Is there a bond in the 5dσ state of CH⁶⁺?

An electron in ℝ³ has H = −½Δ − 6/r_A − 1/r_B in atomic units, with A and B fixed R apart. In ξ = (r_A+r_B)/R and η = (r_B−r_A)/R, the level that becomes 5d in the united atom, 5dσ, has axial angular momentum m = 0, 2 nodes in ξ and 2 nodes in η. With its energy E(R), does W = E + 6/R have a well, or dip under its limit at infinite R?

Bounds are rounded outwards (lower ones down, upper ones up), with distances after "good to" rounded up. The percentage and the limit on t come from the printed numbers, and are rounded down.

3sσ, 4pσ and 5dσ never cross, so at large R they end at −2 (n = 3 on A), −9/8 (n = 4 on A) and −18/25 (n = 5 on A), 5dσ with parabolic numbers n₁ = 2, n₂ = 2. There W ≈ −18/25 + 5/R + 25/(3R³) (uncertified), which repels at long range through the charges 1 and 5 of the fragments.

With E = −2p²/R², 2r_Ar_B(H−E) is the sum of X = −∂(ξ²−1)∂ + p²(ξ²−1) − 7Rξ on ξ > 1 and Y = −∂(1−η²)∂ + p²(1−η²) − 5Rη on |η| < 1. X's third eigenvalue α and Y's third β grow with p and cancel at the level, so 5dσ lies above a trial energy exactly when α + β > 0 there. On Laguerre and Legendre series, X and Y are diagonal plus a sum of squares. Dropping the squares beyond a cut gives exact floors under α and β, and zeroing the coefficients beyond it gives ceilings. At R = 39.3, cuts at N Laguerre and L Legendre terms give:
N | L | W ≥ | W ≤ | above −18/25?
4 | 12 | −1.132 | −0.443 | undecided
4 | 14 | −0.818 | −0.515 | undecided
4 | 16 | −0.655 | −0.561 | yes
4 | 18 | −0.620 | −0.584 | yes
4 | 20 | −0.598 | −0.591 | yes
4 | 23 | −0.593 | −0.592 | yes

By the virial theorem the product RE falls as R grows, with slope −⟨−½Δ⟩. So a floor under E at R keeps W ≥ −18/25 inwards as far as (RE + 6)/(−18/25). From R = 60:
E(60) ≥ −0.737, so RW ≥ 60×(−0.737) + 6 = −38.22, good to 53.1.
E(53.1) ≥ −0.739, so RW ≥ 53.1×(−0.739) + 6 = −33.2409, good to 46.2.
E(46.2) ≥ −0.742, so RW ≥ 46.2×(−0.742) + 6 = −28.2804, good to 39.3.
E(39.3) ≥ −0.746, so RW ≥ 39.3×(−0.746) + 6 = −23.3178, good to 32.4.
E(32.4) ≥ −0.751, so RW ≥ 32.4×(−0.751) + 6 = −18.3324, good to 25.5.
E(25.5) ≥ −0.759, so RW ≥ 25.5×(−0.759) + 6 = −13.3545, good to 18.6.
E(18.6) ≥ −0.773, so RW ≥ 18.6×(−0.773) + 6 = −8.3778, good to 11.7.
E(11.7) ≥ −0.802, so RW ≥ 11.7×(−0.802) + 6 = −3.3834, good to 4.7.
E(4.7) ≥ −0.893, so RW ≥ 4.7×(−0.893) + 6 = 1.8029, which isn't negative.
These 9 steps (80 ms) prove W ≥ −18/25 for all R ≤ 60. They exclude neither a well above −18/25 nor one beyond 60. The 5/R alone would allow steps of 5/(18/25) ≈ 6.94; the first is 6.9, and the shortest but the last 6.9.

At R = 39.3, E ≤ −0.7453 lies at least 0.0253 under −18/25, which is at least 16.5% of the repulsion 6/39.3. Multiplying both charges by t and dividing R by t multiplies E by t² and the repulsion by t³, so 5dσ would dip under its limit for t < 0.165.